A correlation in the three-state Potts model with couplings of both signs on the edge-decorated triangular lattice with two types of bond

The infinite edge-decorated triangular lattice has sites A, B, C and D in each cell (x,y). With a bare letter meaning cell 0, the bonds of type 1 are the translates of A–B, B–C(1,−1) and B–D; those of type 2 are the translates of A–B(−1,0), B–C and B–D(0,−1). Each site has one of the colours a, b, c, and δᵢⱼ is 1 for equal colours and 0 otherwise. The Boltzmann weight has a factor 4^δᵢⱼ for each bond of type 1 and (1/3)^δᵢⱼ for each bond of type 2. Bound ⟨δᵢⱼ⟩ on sites B and D(0,−1), averaged over the lattice's symmetries, in any periodic Gibbs state.

Bounds are rounded outwards (lower ones down, upper ones up), and the gaps between them come from the printed numbers.

Averaging over lattice symmetries and permuting the colours keeps a state Gibbs. In a Gibbs state any finite set of free sites has Boltzmann probabilities given its boundary (the Dobrushin–Lanford–Ruelle equations), but the boundary's distribution is unknown. So any quantity's average lies between its least and greatest conditional mean, and terms that average to zero by symmetry may be added to it first. The tables give these conditional means, with one boundary state for each distinct row of means, and in each ⟨X⟩ is the wanted average.

Let site 0 = A be free, with the boundary 1 = B, 2 = B(−1,0). Take X = δ₀₂.
boundary | odds a:b:c | X
aa | 4:3:3 | 2/5
ab | 12:1:3 | 1/16
X is least at ab, so ⟨X⟩ ≥ 1/16. X is greatest at aa, so ⟨X⟩ ≤ 2/5.

Let sites 0 = A and 1 = B be free, with the boundary 2 = B(−1,0), 3 = C(1,−1), 4 = D, 5 = A(1,0), 6 = C, 7 = D(0,−1). Take X = δ₀₂, Y = δ₀₁, V = (δ₁₃ + δ₁₄)/2 and W = (δ₁₅ + δ₁₆ + δ₁₇)/3. By symmetry ⟨Y⟩ = ⟨V⟩ and ⟨X⟩ = ⟨W⟩.
boundary | X | Y | V | W | X + (3/17)(Y − V) − (4/15)(X − W)
aaaaaa | 59/512 | 89/128 | 5/32 | 5/32 | 0.221
aaaaab | 19/88 | 13/22 | 5/11 | 23/66 | 337/1224
aaaabb | 101/320 | 39/80 | 3/4 | 4/15 | 0.256
aaaabc | 11/32 | 11/24 | 5/6 | 1/3 | 0.275
aaabbb | 0.368 | 129/298 | 135/149 | 1/298 | 0.187
aaabbc | 145/376 | 39/94 | 45/47 | 5/282 | 0.192
aabaaa | 0.069 | 409/550 | 221/550 | 1/55 | 0.116
aabaab | 37/376 | 67/94 | 29/94 | 34/141 | 0.208
aabaac | 55/664 | 121/166 | 77/166 | 16/249 | 0.125
aababb | 61/328 | 51/82 | 23/82 | 31/123 | 0.264
aababc | 7/40 | 19/30 | 13/30 | 1/3 | 0.253
aabacc | 85/712 | 123/178 | 87/178 | 19/267 | 0.142
aabbbb | 0.294 | 201/394 | 143/394 | 8/197 | 0.252
aabbbc | 151/472 | 57/118 | 53/118 | 22/177 | 0.274
aabbcc | 157/568 | 75/142 | 69/142 | 28/213 | 0.245
aabccc | 0.192 | 435/706 | 351/706 | 2/353 | 0.163
abbaaa | 463/7354 | 2756/3677 | 3456/3677 | 5/3677 | 0.013
abbaab | 61/922 | 344/461 | 384/461 | 0.285 | 0.109
abbaac | 0.0639 | 0.7485 | 0.9754 | 34/3543 | 0.009
abbabb | 37/430 | 156/215 | 128/215 | 271/645 | 0.198
abbabc | 7/94 | 104/141 | 128/141 | 1/3 | 0.113
abbacc | 0.067 | 0.746 | 0.980 | 31/3525 | 0.010
abbbbb | 151/958 | 312/479 | 128/479 | 128/479 | 0.255
abbbbc | 55/394 | 132/197 | 128/197 | 280/591 | 0.232
abbbcc | 85/874 | 312/437 | 384/437 | 0.305 | 0.124
abbccc | 0.075 | 0.737 | 0.960 | 8/3599 | 0.016
abcaaa | 0.0635 | 0.7490 | 0.4986 | 5/1733 | 0.092
abcaab | 26/389 | 290/389 | 192/389 | 0.091 | 0.118
abcabb | 26/335 | 246/335 | 32/67 | 79/1005 | 0.123
abcabc | 2/23 | 50/69 | 32/69 | 1/3 | 0.199
abcbbb | 0.107 | 0.704 | 0.435 | 32/1031 | 0.134
abcbbc | 26/173 | 114/173 | 64/173 | 160/519 | 0.243
X is least at abbaaa, so ⟨X⟩ ≥ 463/7354. X + (3/17)(Y − V) − (4/15)(X − W) is greatest at aaaaab, so ⟨X⟩ ≤ 337/1224.

Using every such identity gives a linear program for the boundary states' probabilities. Each row below adds one set of free sites, which replaces any that it contains. Gaps are relative to |⟨δᵢⱼ⟩ − 1/3|, the distance from random states, which is 0.184 at the Monte Carlo estimate ⟨δᵢⱼ⟩ ≈ 0.149.
region added | unknowns | ⟨δᵢⱼ⟩ ≥ | ⟨δᵢⱼ⟩ ≤ | gap | time
each single site | 33 | 0.062 | 0.400 | 184% | 0.03 s
B(−1,0), A | 70 | 0.065 | 0.271 | 112% | 0.03 s
A, B | 140 | 0.090 | 0.217 | 69% | 0.08 s
B(−1,0), C(−1,0), A | 140 | 0.096 | 0.196 | 54% | 0.1 s
A, B, A(1,0) | 140 | 0.098 | 0.187 | 48% | 0.06 s
D(−1,−1), B(−1,0), C(−1,0), A | 101 | 0.098 | 0.184 | 47% | 0.05 s
D(0,−1), A, B, C, A(1,0) | 70 | 0.099 | 0.179 | 43% | 0.2 s
D(0,−1), C(1,−1), A, B, C, A(1,0) | 70 | 0.111 | 0.176 | 35% | 0.8 s
D(0,−1), C(1,−1), A, B, C, D, A(1,0) | 31 | 0.111 | 0.176 | 35% | 0.7 s

In row 6, the range is [0.063, 0.362] from one region and its own symmetries alone, the same with identities between single sites and [0.086, 0.198] with those between pairs. The largest shifts, in total variation, that each neighbour alone can cause in a site's distribution sum to as much as 3×324/541 + 3×544/1155 ≈ 3.21, so Dobrushin's criterion does not apply. With the weight 4^(δᵢⱼ) changed to w^(δᵢⱼ), row 6 gives [0.136, 0.148] at w = 5/3, [0.122, 0.160] at w = 5/2, [0.076, 0.212] at w = 6 and [0.052, 0.252] at w = 10.